Closing an energy window from both sides: 6 electrons in 6 orbitals of formic anhydride with its C2–O3 and O3–C4 bonds stretched to 3.20 Å

Formic anhydride (C₂H₂O₃, SMILES O=COC=O, with its heavy atoms numbered from the left), with its C2–O3 and O3–C4 bonds stretched from 1.36 to 3.20 Å. It lies in the yz plane. Bond lengths in Å: O1–C2, C4–O5 1.18; C2–H6, C4–H7 1.10. We keep 6 electrons in 6 localized RHF/6-31G orbitals, and freeze the other 32. Filled in the mean field: 1 = πx(C4–O5), 2 = p(O5), 3 = p(C2) + p(C4) − s(H6) + s(H7). Empty: 4 = p(O1) − sp(C2) − sp(C4) − p(O5), 5 = py(O3), 6 = πx*(C4–O5).

H = Σ h_pq E_pq + ½ Σ (pq|rs)(E_pq E_rs − δ_qr E_ps), where E_pq = a_p†a_q + b_p†b_q, and a and b annihilate up and down electrons. Our bounds are for this finite model, defined by these rounded integrals, with h_pq = h_qp, (pq|rs) = (qp|rs) = (rs|pq) and all others zero. Repulsion integrals under 4 were replaced by their mean field. All energies are in millihartree.
h11 = −2742, h22 = −2705, h33 = −1567, h44 = −1528, h55 = −941, h66 = −2159, h16 = 286, h23 = −311, h24 = 368, h25 = 103, h34 = −370, h35 = −116, h45 = −234
(11|11) = 608, (11|22) = 559, (11|33) = 217, (11|44) = 292, (11|55) = 157, (11|66) = 523, (22|22) = 631, (22|33) = 214, (22|44) = 306, (22|55) = 162, (22|66) = 461, (33|33) = 294, (33|44) = 272, (33|55) = 216, (33|66) = 258, (44|44) = 342, (44|55) = 195, (44|66) = 307, (55|55) = 664, (55|66) = 176, (66|66) = 563
(12|12) = 26, (14|14) = 8, (16|16) = 155, (23|23) = 29, (24|24) = 85, (25|25) = 13, (26|26) = 13, (34|34) = 111, (35|35) = 43, (36|36) = 8, (45|45) = 30, (46|46) = 14
(11|16) = −112, (11|23) = 63, (11|24) = −118, (11|25) = −28, (11|34) = 101, (11|35) = 24, (11|45) = 66, (22|16) = −131, (22|23) = 54, (22|24) = −154, (22|25) = −41, (22|34) = 80, (22|35) = 22, (22|45) = 61, (33|16) = 39, (33|23) = 4, (33|24) = 34, (33|35) = 25, (44|23) = 12, (44|24) = 8, (44|25) = −11, (44|35) = 35, (55|16) = 16, (55|23) = −12, (55|24) = 17, (55|25) = 50, (55|35) = −120, (66|16) = 15, (66|23) = 76, (66|24) = −53, (66|25) = −6, (66|34) = 132, (66|35) = 32, (66|45) = 73
(12|14) = −7, (12|26) = −13, (12|36) = 4, (12|46) = 11, (13|36) = 5, (13|46) = 5, (14|26) = 9, (14|36) = 4, (16|23) = 14, (16|24) = 82, (16|25) = 27, (16|34) = 30, (16|35) = 7, (23|24) = −8, (23|34) = 53, (23|35) = 6, (23|45) = 25, (24|25) = 20, (24|34) = −18, (24|35) = 7, (24|45) = −20, (25|34) = 12, (25|35) = −13, (26|36) = 4, (34|45) = 53, (36|46) = 8, (46|56) = 6

We want a narrow window on the energy E of the lowest singlet. Is the lower bound or the trial state more at fault? The variational 2-RDM (two-electron reduced density matrix) lower bound, or bootstrap, is a semidefinite program. Its unknowns are the one- and two-body moments (expectation values), and it minimizes ⟨H⟩ under conditions that the true state meets. The moments that it finds, the minimizer, need not be those of any state. They can be taken real, and averaged over spin rotations and the changes of orbitals' signs that leave H unchanged. We start with the sum rules ⟨N⟩ = 6, ⟨E_pq N⟩ = 6⟨E_pq⟩ and ⟨S²⟩ = 0, and with ⟨O†O⟩ ≥ 0 for every O that removes two electrons (the P condition), adds two (Q) or moves one (G). At each step we try further conditions, going on to larger ones, up to a limit, if none gains much. We shortlist them by their results, and from that list keep the cheapest that gains at least three quarters as much as the best. We then try some larger trial states, and take the smallest that would gain more than that condition did. As if full CI were out of reach, we allow at most 148 coefficients.

For orbital 1, say, α1 = a1†a1, β1 = b1†b1, α1′ = 1 − α1, n1 = E11, m1 = 2 − n1, S1 is its spin, and z1, s1 and d1 project on zero, single and double occupation. A configuration lists the number of electrons in each orbital. The upper bound comes from a cheap configuration-interaction (CI) trial state, here CI in the configurations 222000, 022002, 112101, 220200 and 202200, at −8705.717. Its main configurations, with their weights rounded down, are 222000 94.4%, 220200 2.1%, 022002 1.9%, 112101 1.1%, 202200 0.29%. We start from the minimizer's likeliest configuration, and add others, now and later, in order of their gains in perturbation theory. Numbers are computed in floating point unless they are called proved. Proved bounds are rounded outwards. Unproved energies and gains can be off by 1 in their last digit, as we round them so that they add up. Working uses the printed numbers, an expectation value given without working uses the unrounded moments, and a 0 may be a small number rounded.

Step 1. P, Q and G give −8731.505, which leaves a gap of 25.788. We show a few of the moments, rounded, in units of 10⁻⁴. We mostly pick ones that differ a lot from the trial state's, or that a test below depends on.
moment | meaning | trial state | minimizer
m2 | holes in p(O5) | 171 | 595
n4 | electrons in orbital 4 | 599 | 1137
m1n6 | holes in πx(C4–O5) times electrons in πx*(C4–O5) | 900 | 1308
m2n6 | holes in p(O5) times electrons in πx*(C4–O5) | 113 | 344
n4n6 | electrons in orbital 4 times electrons in πx*(C4–O5) | 113 | 407
E61 | an electron from πx(C4–O5) to πx*(C4–O5) | 0 | 375
E42² | a pair from p(O5) to orbital 4 | −1054 | −1962
Against the trial state, the minimizer changes the terms of H that move no electrons by +44.31. Among the others, it saves most on moving an electron from πx(C4–O5) to πx*(C4–O5) (−11.04), then a pair from p(O5) to orbital 4 (−7.72), then two electrons from πx(C4–O5) and p(O5) to orbital 4 and πx*(C4–O5) (−7.69).
With K = n4 + n5 + n6 electrons excited, ⟨K(K − 1)⟩/⟨K⟩ would be 1 for double excitations alone. It is 1.00 in the trial state and 1.46 in the minimizer, whose excitations come in larger bunches.

Erdahl's T1 condition is ⟨O†O + OO†⟩ ≥ 0 for any sum O of products of three annihilators. The three-body terms cancel. T2 is like T1, but for products of a creator followed by two annihilators. The negative eigenvalues of the whole T1 matrix, over spin orbitals, add up to −1611 in those units, with most weight on products of the orbitals 345 (10%), 346 (9%), 126 (7%) and 246 (6%). Those of T2 add up to −7742, led by 3†24 (5%), 2†34 (5%), 3†34 (3%) and 1†34 (3%).

To find the numbered tests, we scan thousands of simple inequalities at the minimizer, and pick a few that it breaks, favouring short ones with a large estimated gain.

(1) This tests the spins and occupations of πx(C4–O5), p(O5) and πx*(C4–O5) with the T1 operators u = a1a2b6 and v = b1a2a6, writing (u,v) for ⟨u†v + vu†⟩.
(u,u) = ⟨α1α2β6 + α1′α2′β6′⟩ = ⟨½ n6 + ¼ m1m2 − ¼ m1n6 − ¼ m2n6 + ⅓ S1·S2 − ⅓ S1·S6 − ⅓ S2·S6⟩ = ½(793) + ¼(252) − ¼(1308) − ¼(344) + ⅓(−56) − ⅓(−166) − ⅓(34) ≈ 72
(v,v) = ⟨β1α2α6 + β1′α2′α6′⟩ = ⟨½ n6 + ¼ m1m2 − ¼ m1n6 − ¼ m2n6 − ⅓ S1·S2 − ⅓ S1·S6 + ⅓ S2·S6⟩ = ½(793) + ¼(252) − ¼(1308) − ¼(344) − ⅓(−56) − ⅓(−166) + ⅓(34) ≈ 132
(u,v) = ⟨−a1†b6†b1a6⟩ = ⟨⅔ S1·S6⟩ = ⅔(−166) ≈ −111
For O = 5u + 4v, (O,O) = 25(72) + 16(132) + 40(−111) = −528, which is impossible. The trial state gives 1.3.

(2) An odd number of electrons in πx(C4–O5), orbital 4 and πx*(C4–O5) leaves a net spin. With Y = m1 + n4 − n6 − 1 and T = S1 − S4 + S6, Y + 2Tz is odd, so its square is at least 1, and averaging over rotations gives 3Y² + 4T² ≥ 3.
⟨Y²⟩ = ⟨1 − m1 − n4 + 3 n6 + 2 z1 + 2 d4 + 2 d6 + 2 m1n4 − 2 m1n6 − 2 n4n6⟩ = 10000 − 766 − 1137 + 3(793) + 2(258) + 2(474) + 2(281) + 2(299) − 2(1308) − 2(407) = 9670
⟨T²⟩ = ⟨¾ s1 + ¾ s4 + ¾ s6 − 2 S1·S4 + 2 S1·S6 − 2 S4·S6⟩ = ¾(250) + ¾(189) + ¾(230) − 2(54) + 2(−166) − 2(−29) ≈ 120
⟨3Y² + 4T² − 3⟩ = 3(9670) + 4(120) − 30000 = −510, which is impossible. The trial state gives 85.

Braces limit O to some orbitals. Three sets in braces give the orbitals for each of O's three factors. We can ask that a few orbitals have a positive reduced density matrix, with only the electron numbers and spins that the other orbitals can complete. Its higher moments are new unknowns, shared with any other condition on those orbitals.
A condition's cost is its number of Lagrange multipliers: one for an equation or inequality, and r(r + 1)/2 for each spin block with r rows, which makes 2034 for P, Q and G. Its least eigenvalue is that of its matrix at the current minimizer, in the moments' units, with a row for each distinct product of operators. Its gain is the rise in the bound when we add it and solve again. A density matrix has a row for each allowed state. Higher moments are chosen to make the least eigenvalue as large as possible, even where kept conditions share them.
To search for good orbitals for a type of condition, we estimate the gains of many choices, solve with up to three of the most promising, and list the best. Other candidates may just take the orbitals of a numbered test. In all we solve with 15 conditions, and list 7.
condition | cost | least eigenvalue | gain
(2) alone | 1 | – | 0.296
T1 on {1}{2}{6} | 4 | −16 | 0.268
T1 on {5}{3,4}{2,3,4,5} | 61 | −36 | 0.864
density matrix of {1,2,6} | 105 | −1.0 | 0.390
density matrix of {2,3,4} | 105 | −7.1 | 0.914
T1 on {2,3,4,5} | 220 | −66 | 1.991
T2 on {3,4}†{2,3}{2,4,5} | 308 | −63 | 0.828
We keep T1 on {2,3,4,5}, and the gap falls to 23.797.

We can also lower the upper bound. The trial state has 6 coefficients, one for each spin-adapted configuration, and we try some with more.
trial state | coefficients | fall in energy
the same CI with 211200 and 012102 added | 8 | 7.302
the same CI with 211200, 012102, 122001 and 112011 added | 11 | 10.896
multireference CISD (up to two electrons moved from 222000, 220200 or 022002) | 112 | 19.434
CISDT (up to three electrons moved from 222000) | 120 | 19.270
We move to the same CI with 211200 and 012102 added, at −8713.019, and the gap falls to 16.495.

Step 2.
moment | meaning | trial state | minimizer
m2 | holes in p(O5) | 309 | 554
n4 | electrons in orbital 4 | 876 | 1180
m1n6 | holes in πx(C4–O5) times electrons in πx*(C4–O5) | 1021 | 1286
S1·S6 | spin correlation of πx(C4–O5) and πx*(C4–O5) | −98 | −170
E61 | an electron from πx(C4–O5) to πx*(C4–O5) | −65 | 391
⟨K(K − 1)⟩/⟨K⟩ is 1.22, against 1.03 in the trial state.

The negative eigenvalues of T1 add up to −540, led by 346 (14%), 134 (10%), 146 (9%) and 246 (7%). Those of T2 add up to −3040, led by 4†14 (4%), 4†46 (4%), 1†34 (4%) and 6†16 (4%).

(3) This tests the spins and occupations of πx(C4–O5), orbital 4 and πx*(C4–O5) with the T1 operators u = a1b4a6, v = b1a4a6 and w = a1a4b6.
(u,u) = ⟨α1β4α6 + α1′β4′α6′⟩ = ⟨½ m1 − ¼ m1n4 − ¼ m1n6 + ¼ n4n6 − ⅓ S1·S4 + ⅓ S1·S6 − ⅓ S4·S6⟩ = 8
(v,v) = ⟨β1α4α6 + β1′α4′α6′⟩ = ⟨½ m1 − ¼ m1n4 − ¼ m1n6 + ¼ n4n6 − ⅓ S1·S4 − ⅓ S1·S6 + ⅓ S4·S6⟩ = 88
(w,w) = ⟨α1α4β6 + α1′α4′β6′⟩ = ⟨½ m1 − ¼ m1n4 − ¼ m1n6 + ¼ n4n6 + ⅓ S1·S4 − ⅓ S1·S6 − ⅓ S4·S6⟩ = 158
(u,v) = ⟨−a1†b4†b1a4⟩ = ⟨⅔ S1·S4⟩ = 38
(u,w) = ⟨−a4†b6†b4a6⟩ = ⟨⅔ S4·S6⟩ = −33
(v,w) = ⟨−a1†b6†b1a6⟩ = ⟨⅔ S1·S6⟩ = −113
For O = 3u − 2v − w, (O,O) = 9(8) + 4(88) + 158 − 12(38) − 6(−33) + 4(−113) = −128, which is impossible. The trial state gives 0.1.

(4) W = S1·S6 − S1·S4 vanishes unless πx(C4–O5) has an unpaired electron. If only orbital 6 has one too, W ≥ −¾, and if only 4 has, W ≥ −¼. If both have, W is 0 in the quartet and ±½√3 in the doublets. So, rounding down, W ≥ −⅞ s1.
⟨⅞ s1 + S1·S6 − S1·S4⟩ = ⅞(243) + (−170) − 56 ≈ −13.4, which is impossible. The trial state gives 2.7. Mixing in 13.4/16.1 ≈ 83% of the trial state would repair it, so alone it can close at most that much of the gap.

Doublet or quartet limits O to that spin.
We solve with 25 conditions, and list 9. From a long list like this one we also drop some at random, but never the best of all.
condition | cost | least eigenvalue | gain
(4) alone | 1 | – | 0.033
(3) with any coefficients | 6 | −9.8 | 0.041
density matrix of {2,3,4} | 105 | −0.61 | 0.091
(4) for every choice of orbitals | 120 | – | 0.033
(3) for every choice of orbitals | 120 | – | 0.039
density matrix of {1,2,4,6} | 860 | −0.95 | 0.491
T1 on {1,2,3,4,6} | 875 | −37 | 0.488
quartet T2 on {1,2,4,6}†{1,3,4,5,6}{2,3,4,5,6} | 1830 | −28 | 0.678
all of T1 | 2695 | −45 | 1.013
We keep all of T1, and the gap falls to 15.482.

trial state | coefficients | fall in energy
CI with no singly occupied orbital (DOCI) | 20 | −17.171
CI with a fixed number of electrons in each group of orbitals (2 in {1,6}, 2 in {2,5}, 2 in {3,4}) | 37 | −16.777
CISD (up to two electrons moved from 222000) | 55 | 7.310
multireference CISD (up to two electrons moved from 222000, 220200 or 022002) | 112 | 12.132
We move to CISD (up to two electrons moved from 222000), at −8720.329, and the gap falls to 8.172.

Step 3.
moment | meaning | trial state | minimizer
m1 | holes in πx(C4–O5) | 579 | 744
n4 | electrons in orbital 4 | 918 | 1165
n6 | electrons in πx*(C4–O5) | 583 | 765
E61 | an electron from πx(C4–O5) to πx*(C4–O5) | 537 | 401
E61E42 | electrons from πx(C4–O5) to πx*(C4–O5) and from p(O5) to orbital 4 | −2109 | −2454
Against the trial state, the minimizer changes the terms of H that move no electrons by +20.83. Among the others, it saves most on moving an electron from πx(C4–O5) to πx*(C4–O5) (−6.24), then two electrons from πx(C4–O5) and p(O5) to orbital 4 and πx*(C4–O5) (−5.45), then a pair from πx(C4–O5) to πx*(C4–O5) (−4.52).
⟨K(K − 1)⟩/⟨K⟩ is 1.12, against 0.96 in the trial state.

The whole T1 matrix has hardly any negative part. The negative eigenvalues of T2 add up to −429, led by 6†16 (6%), 1†16 (6%), 4†46 (4%) and 3†24 (4%).

T2′ extends T2 by letting each of its two squares add its own single annihilators, on any of the same orbitals, to O.
We solve with 10 conditions, and list 7.
condition | cost | least eigenvalue | gain
density matrix of {2,3,4,5} | 860 | −0.18 | 0.157
quartet T2 on {1,2,4,6}†{1,3,4,5,6}{2,3,4,5,6} | 1830 | −4.0 | 0.071
quartet T2 | 4095 | −6.2 | 0.137
T2 on {1,2,3,4,6}†{1,3,6}{2,4,6} | 4475 | −4.9 | 0.040
T2′ on {1,2,3,4,6}†{1,6}{1,2,3,4,6} | 4725 | −7.5 | 0.069
T2 on {1,2,3,4,5,6}†{1,2,3,4,6}{1,2,3,4,6} | 13155 | −14 | 0.467
all of T2′ | 30201 | −31 | 1.389
We keep all of T2′, and the gap falls to 6.783.

trial state | coefficients | fall in energy
the same CI with 102201, 012102 and 020202 added | 58 | 4.107
the same CI with 102201, 012102, 020202, 002202, 120201, 111201, 012012 and 110211 added | 65 | 5.835
multireference CISD (up to two electrons moved from 222000, 220200 or 022002) | 112 | 4.822
CISDT (up to three electrons moved from 222000) | 120 | 4.658
We move to the same CI with 102201, 012102 and 020202 added, at −8724.436, and the gap falls to 2.676.

We stop here, as the conditions have grown too costly.

These three additions cost 33116. Leaving out each addition in turn would lose 0.000, 0.002 and 1.389. So T1 on {2,3,4,5} could now be dropped. For comparison, with the last trial state, P, Q and G would leave 4.065 with all of T1 at a cost of 2695, or 2.680 with all of T2′ at a cost of 30201.

For the conditions that we kept, the Lagrange multipliers write H as a constant plus terms with nonnegative expectation values (a sum-of-squares certificate, too long to print). Rounding them and the trial state, checking in exact arithmetic and rounding the result outwards proves −8727.113 ≤ E ≤ −8724.436.
Evaluating the certificate in the trial state shows where the remaining gap is, rounded so as to add up: 0.125 in P, 0.036 in Q, 0.059 in all of T1 and 2.456 in all of T2′. The other conditions have under 0.001 each. Full CI, which is affordable here, gives −8726.882, so 2.446 of the gap is the trial state's own error.